Anticommutation bounds for Ising bonds with mixed axes in a field on a 4×4 grid

With Pauli matrices X, Y, Z on 16 sites, H is the sum of
2XᵢXⱼ on i–j = 1–5, 2–3, 3–4, 5–9, 8–12, 12–16, 13–14, 14–15
2ZᵢZⱼ on i–j = 1–2, 2–6, 3–7, 4–8, 5–6, 6–7, 6–10, 7–8, 7–11, 9–10, 9–13, 10–11, 10–14, 11–12, 11–15, 15–16
−Zᵢ on every site
Bound its lowest eigenvalue E₀.

Bounds, including those on the stars' eigenvalues, are rounded outwards (lower ones down, upper ones up). Percentages come from the printed bounds.

The 40 terms alone give E₀ ≥ −24×2 − 16×1 = −64. If strings P anticommute in pairs, (Σ cP)² = Σ c². Split H into such groups, and add up their minima:
  2X₁X₅ + 2Z₁Z₂ ≥ −√8
  2X₂X₃ + 2Z₂Z₆ ≥ −√8
  2X₃X₄ + 2Z₃Z₇ ≥ −√8
  2X₅X₉ + 2Z₉Z₁₀ ≥ −√8
  2X₈X₁₂ + 2Z₇Z₈ ≥ −√8
  2X₁₂X₁₆ + 2Z₁₁Z₁₂ ≥ −√8
  2X₁₃X₁₄ + 2Z₉Z₁₃ ≥ −√8
  2X₁₄X₁₅ + 2Z₁₁Z₁₅ ≥ −√8
  the 24 terms left, one by one, ≥ −32
So E₀ ≥ −8×√8 − 8×2 − 16×1 ≥ −54.628.

Halving some terms between two groups does better:
  X₁X₅ + 2Z₁Z₂ ≥ −√5
  X₁X₅ − Z₁ ≥ −√2
  X₂X₃ + 2Z₂Z₆ ≥ −√5
  X₂X₃ + 2Z₃Z₇ ≥ −√5
  X₃X₄ + 2Z₄Z₈ ≥ −√5
  X₃X₄ − Z₃ ≥ −√2
  X₅X₉ + 2Z₅Z₆ ≥ −√5
  X₅X₉ + 2Z₉Z₁₀ ≥ −√5
  X₈X₁₂ + 2Z₇Z₈ ≥ −√5
  X₈X₁₂ − Z₁₂ ≥ −√2
  X₁₂X₁₆ + 2Z₁₁Z₁₂ ≥ −√5
  X₁₂X₁₆ + 2Z₁₅Z₁₆ ≥ −√5
  X₁₃X₁₄ + 2Z₉Z₁₃ ≥ −√5
  X₁₃X₁₄ − Z₁₄ ≥ −√2
  X₁₄X₁₅ + 2Z₁₀Z₁₄ ≥ −√5
  X₁₄X₁₅ + 2Z₁₁Z₁₅ ≥ −√5
  the 16 terms left, one by one, ≥ −20
So E₀ ≥ −12×√5 − 4×√2 − 4×2 − 12×1 ≥ −52.490.

Or split H into stars, each with the field on a site and half of each of its bonds. Their lowest eigenvalues are at least −2.237 for {1,4,13,16}, −3.163 for {2,8,9,15}, −2.829 for {3,5,12,14} and −5 for {6,7,10,11}, so E₀ ≥ −52.916.

From above, take a stabilizer state with Z₂ = Z₄ = Z₅ = Z₇ = Z₁₀ = Z₁₂ = Z₁₃ = Z₁₅ = +1 and Z₁Z₂ = Z₂Z₆ = Z₃Z₇ = Z₄Z₈ = Z₇Z₁₁ = Z₉Z₁₀ = Z₁₀Z₁₄ = Z₁₅Z₁₆ = −1. Then Z₅Z₆ = Z₂Z₆·Z₂·Z₅ = −1, Z₆Z₇ = Z₂Z₆·Z₂·Z₇ = −1, Z₆Z₁₀ = Z₂Z₆·Z₂·Z₁₀ = −1, Z₇Z₈ = Z₄Z₈·Z₄·Z₇ = −1, Z₉Z₁₃ = Z₉Z₁₀·Z₁₀·Z₁₃ = −1, Z₁₀Z₁₁ = Z₇Z₁₁·Z₇·Z₁₀ = −1, Z₁₁Z₁₂ = Z₇Z₁₁·Z₇·Z₁₂ = −1, Z₁₁Z₁₅ = Z₇Z₁₁·Z₇·Z₁₅ = −1, Z₁ = Z₁Z₂·Z₂ = −1 (frustrated), Z₃ = Z₃Z₇·Z₇ = −1 (frustrated), Z₆ = Z₂Z₆·Z₂ = −1 (frustrated), Z₈ = Z₄Z₈·Z₄ = −1 (frustrated), Z₉ = Z₉Z₁₀·Z₁₀ = −1 (frustrated), Z₁₁ = Z₇Z₁₁·Z₇ = −1 (frustrated), Z₁₄ = Z₁₀Z₁₄·Z₁₀ = −1 (frustrated) and Z₁₆ = Z₁₅Z₁₆·Z₁₅ = −1 (frustrated). The other 8 terms average 0, as each anticommutes with one of these (X₁X₅ with Z₅, X₂X₃ with Z₂, X₃X₄ with Z₄, X₅X₉ with Z₅, X₈X₁₂ with Z₁₂, X₁₂X₁₆ with Z₁₂, X₁₃X₁₄ with Z₁₃, X₁₄X₁₅ with Z₁₅). So E₀ ≤ −16×2 − 8×1 + 8×1 = −32.

A Lanczos vector on 65,536 states certifies E₀ ≤ −35.38811. Relative to that upper bound, the groups are 48% off, the stars 50% and the stabilizer state 9.6%. A moment bound minimizes ⟨H⟩ requiring only ⟨O†O⟩ ≥ 0, for O in the span of 1 and:
  the 48 single Paulis (42 moments after symmetry): E₀ ≥ −49.070, 39% off
  the 40 terms, knowing only which anticommute (Lovász): E₀ ≥ −51.396, 45% off
  the terms, with their true products (175 moments): E₀ ≥ −37.168, 5.0% off
  + all strings on a site or bond (382 moments, 0.3 s): E₀ ≥ −35.635, 0.70% off
  + products of touching terms (796 moments, 1 s): E₀ ≥ −35.3939, 0.016% off

Uncertified means of each type of term:
term | Lovász | last relaxation | a ground state
XX | −0.406 | −0.431 | −0.430
ZZ | −0.935 | −0.887 | −0.888
Z | 0.935 | 0.006 | 0.005